Weighted Anderson clusters for the spin-3/2 Heisenberg J₁–J₂ chain with three-site exchange

Each site n ∈ ℤ has a spin Sₙ of length 3/2 (ħ = 1), and

H = Σₙ [−Sₙ·Sₙ₊₁ + Sₙ·Sₙ₊₂ + 0.1 {Sₙ·Sₙ₊₁, Sₙ₊₁·Sₙ₊₂}],

where braces are an anticommutator. Bound the ground-state energy per site, e, by sharing each coupling among its copies in a finite cluster, equally and then optimally.

Gaps come from the printed, rounded bounds.

If the translates of K add up to H, then e is at least K's lowest level. All bounds are verified and rounded outwards. On S₁S₂S₃, equal shares give

K = −(1/2) (S₁·S₂ + S₂·S₃) + S₁·S₃ + (1/10) {S₁·S₂, S₂·S₃}.

For total spin 3/2, with S₁ + S₂ of length 0, 1, 2 or 3, the matrix is [[15/8, −43√3/16, 0, 0], [−43√3/16, 7/5, −37√15/50, 0], [0, −37√15/50, −3/20, −81√35/400], [0, 0, −81√35/400, −159/40]]. The sectors of K begin at −1.3375 for total spin ½ (2 multiplets), −4.772 for 3/2 (4), −4.042 for 5/2 (3), −2.1375 for 7/2 (2) and 1.0125 for 9/2 (1). So e ≥ −4.772.

On S₁…S₅, equal shares give

K = −(1/4) (S₁·S₂ + S₂·S₃ + S₃·S₄ + S₄·S₅) + (1/3) (S₁·S₃ + S₂·S₄ + S₃·S₅) + (1/30) ({S₁·S₂, S₂·S₃} + {S₂·S₃, S₃·S₄} + {S₃·S₄, S₄·S₅}).

The lowest sectors of K begin at −4.065 for total spin ½ (20 multiplets), −4.284 for 3/2 (34), −3.915 for 5/2 (36) and −3.197 for 7/2 (30). So e ≥ −4.284.

The lowest multiplet has ⟨S₁·S₂⟩ = 0.51, ⟨S₂·S₃⟩ = −0.07, ⟨S₃·S₄⟩ = −0.07 and ⟨S₄·S₅⟩ = 0.51; ⟨S₁·S₃⟩ = −2.90, ⟨S₂·S₄⟩ = −3.61 and ⟨S₃·S₅⟩ = −2.90; ⟨{S₁·S₂, S₂·S₃}⟩ = −8.60, ⟨{S₂·S₃, S₃·S₄}⟩ = −10.52 and ⟨{S₃·S₄, S₄·S₅}⟩ = −8.60. To first order, moving part of a positive coupling to a copy with a higher mean, or of a negative coupling to a copy with a lower mean, raises the level, though the joint optimum need not follow this for every copy. Optimizing and rounding gives

K = −0.2 S₁·S₂ − 0.3 S₂·S₃ − 0.3 S₃·S₄ − 0.2 S₄·S₅ + 0.6 S₁·S₃ − 0.2 S₂·S₄ + 0.6 S₃·S₅ + 0.1 {S₂·S₃, S₃·S₄}.

The lowest sectors of K begin at −3.994 for total spin 3/2, −3.967 for 5/2, −3.928 for 7/2 and −3.903 for 9/2. So e ≥ −3.994. This cluster's −3.981 in the table below uses the shares before rounding.

Matrix-product states of bond dimension χ give e ≤ −3.432 (χ = 2), −3.663 (χ = 4), −3.717 (χ = 8), −3.732 (χ = 16), −3.741 (χ = 32) and −3.743 (χ = 48). The table has each cluster's lower bound with equal shares, that level's total spin, and the bound with optimized shares. A gap is the distance to −3.743 as a fraction of |e| ≈ 3.743.

cluster | states | equal shares | total spin | gap | optimized | gap | time
S₁S₂S₃ | 64 | −4.772 | 3/2 | 27% | −4.772 | 27% | 0.01 s
S₁…S₄ | 256 | −5.175 | 0 | 38% | −4.772 | 27% | 0.03 s
S₁…S₅ | 1024 | −4.284 | 3/2 | 14% | −3.981 | 6.4% | 0.1 s
S₁…S₆ | 4096 | −4.331 | 3 | 16% | −3.956 | 5.7% | 0.7 s
S₁…S₇ | 16384 | −4.009 | 5/2 | 7.1% | −3.917 | 4.6% | 2 s

So −3.917 ≤ e ≤ −3.743. The lower bound comes from the row S₁…S₇, by a separate certificate that is not printed. Optimized, S₁…S₅ already beats the −4.009 of seven spins with equal shares. On S₁…S₆ optimizing gains 0.375. With the rest kept equal, reweighting Sₙ·Sₙ₊₁ alone recovers 95% of the unrounded gain; Sₙ·Sₙ₊₂ alone, 0.4%; {Sₙ·Sₙ₊₁, Sₙ₊₁·Sₙ₊₂} alone, under 0.1% (separate gains need not add up).

On S₁…S₇, the rounded shares below, listed from left to right, prove e ≥ −3.934. This cluster's −3.917 in the table above uses the shares before rounding. At the optimum, some state of the lowest level gives all copies of a term one mean. The means are uncertified.

term | copies' means at equal shares | new shares | common mean at the optimum | trial state
Sₙ·Sₙ₊₁ | 1.01, −0.36, 0.34, 0.34, −0.36, 1.01 | −0.11, −0.19, −0.2, −0.19, −0.2, −0.11 | 0.052 | 0.065
Sₙ·Sₙ₊₂ | −2.95, −2.94, −2.52, −2.94, −2.95 | 0.22, 0.06, 0.44, 0.06, 0.22 | −2.916 | −2.737
{Sₙ·Sₙ₊₁, Sₙ₊₁·Sₙ₊₂} | −8.29, −8.58, −7.31, −8.58, −8.29 | 0.01, 0.04, 0, 0.04, 0.01 | −9.496 | −9.417

Periodic rings have the uncertified energies per site −2.9318 for 6 sites (above [−3.917, −3.743]), −3.0622 for 7 (above) and −3.9045 for 8 (inside).

With coupling J on {Sₙ·Sₙ₊₁, Sₙ₊₁·Sₙ₊₂}, the cluster S₁…S₅ has these rounded best shares. The upper bounds use χ ≤ 16.

J | equal-share bound | shares of Sₙ·Sₙ₊₁ | Sₙ·Sₙ₊₂ | {Sₙ·Sₙ₊₁, Sₙ₊₁·Sₙ₊₂} | e ≥ | e ≤
0.05 | −3.846 | −0.21, −0.29, −0.29, −0.21 | 0.5, 0, 0.5 | 0.02, 0.01, 0.02 | −3.560 | −3.286
0.15 | −4.768 | −0.2, −0.3, −0.3, −0.2 | 0.65, −0.3, 0.65 | 0, 0.15, 0 | −4.516 | −4.230
0.2 | −5.289 | −0.2, −0.3, −0.3, −0.2 | 0.7, −0.4, 0.7 | 0, 0.2, 0 | −5.072 | −4.761
0.3 | −6.408 | −0.32, −0.18, −0.18, −0.32 | 0.72, −0.44, 0.72 | 0.06, 0.18, 0.06 | −6.239 | −5.876